A sum of squares for the XY model on an infinite chain with second-neighbour bonds

Each site has a spin ½ with Pauli matrices X, Y, Z, and a string is a product of these. H is the sum of h over all shifts of the site numbers. Enclose the ground-state energy per site, e₀, for
  h = −X₁X₂ − X₁X₃ − 4Y₁Y₂ − Y₁Y₃

Bounds are rounded outwards (lower ones down, upper ones up). Unless stated otherwise, percentages come from the rounded numbers as printed.

Giving each term its own lowest eigenvalue, e₀ ≥ −7. The aim is to write the energy as a constant plus squares A†A, whose means cannot be negative. H is unchanged by shifts. Average the ground state over them, and write ≃ between operators that then have equal means. In A†A, two strings with real coefficients leave a cross term only if they commute, and a relative factor i reverses that. Take
  A₁ = 3X₁X₃ − iY₁Z₂X₃ + 3Z₁Z₃
    A₁†A₁ = 19 + 6Z₁Z₂ − 18Y₁Y₃
  A₂ = 4Y₂ − 4Y₃ + iX₁Z₂ − iX₁Z₃
    A₂†A₂ = 34 − 32Y₂Y₃ − 8X₁X₂ − 8X₁X₃ − 2Z₂Z₃ ≃ 34 − 32Y₁Y₂ − 8X₁X₂ − 8X₁X₃ − 2Z₁Z₂
Let W = A₁†A₁ + 3A₂†A₂, and compare it with the energy term by term:
operator | coefficient in W | in 24h
X₁X₂ | 3·(−8) = −24 | −24
X₁X₃ | 3·(−8) = −24 | −24
Y₁Y₂ | 3·(−32) = −96 | −96
Y₁Y₃ | −18 | −24
Z₁Z₂ | 6 + 3·(−2) = 0 | 0
1 | 19 + 3·34 = 121 | 0
So 24h ≃ W − 121 − 6Y₁Y₃. As ⟨W⟩ ≥ 0 and no string's mean exceeds 1 in size, e₀ ≥ (−121 − 6)/24 = −127/24 ≥ −5.2917.

For an upper bound, take the uniform mixture with Y₁Y₂ = Y₂Y₃ = 1, repeated every two sites. Only products of the fixed strings have nonzero means, so ⟨X₁X₂⟩ = ⟨X₁X₃⟩ = ⟨X₂X₃⟩ = ⟨X₂X₄⟩ = 0, ⟨Y₁Y₃⟩ = ⟨Y₂Y₄⟩ = 1. The terms of h and of its shift by 1 give e₀ ≤ [−4 − 1 − 4 − 1]/2 = −5.

Hence −5.2917 ≤ e₀ ≤ −5, a gap of 5.8% of the trial energy's depth below the spectrum's mean (at 0). A ring of 12 sites gives −5.080 (uncertified). Of the unrounded lower bound's slack in that ring, in shares rounded to add up, the squares in turn hold 17%, 80%, and the leftover terms 3%.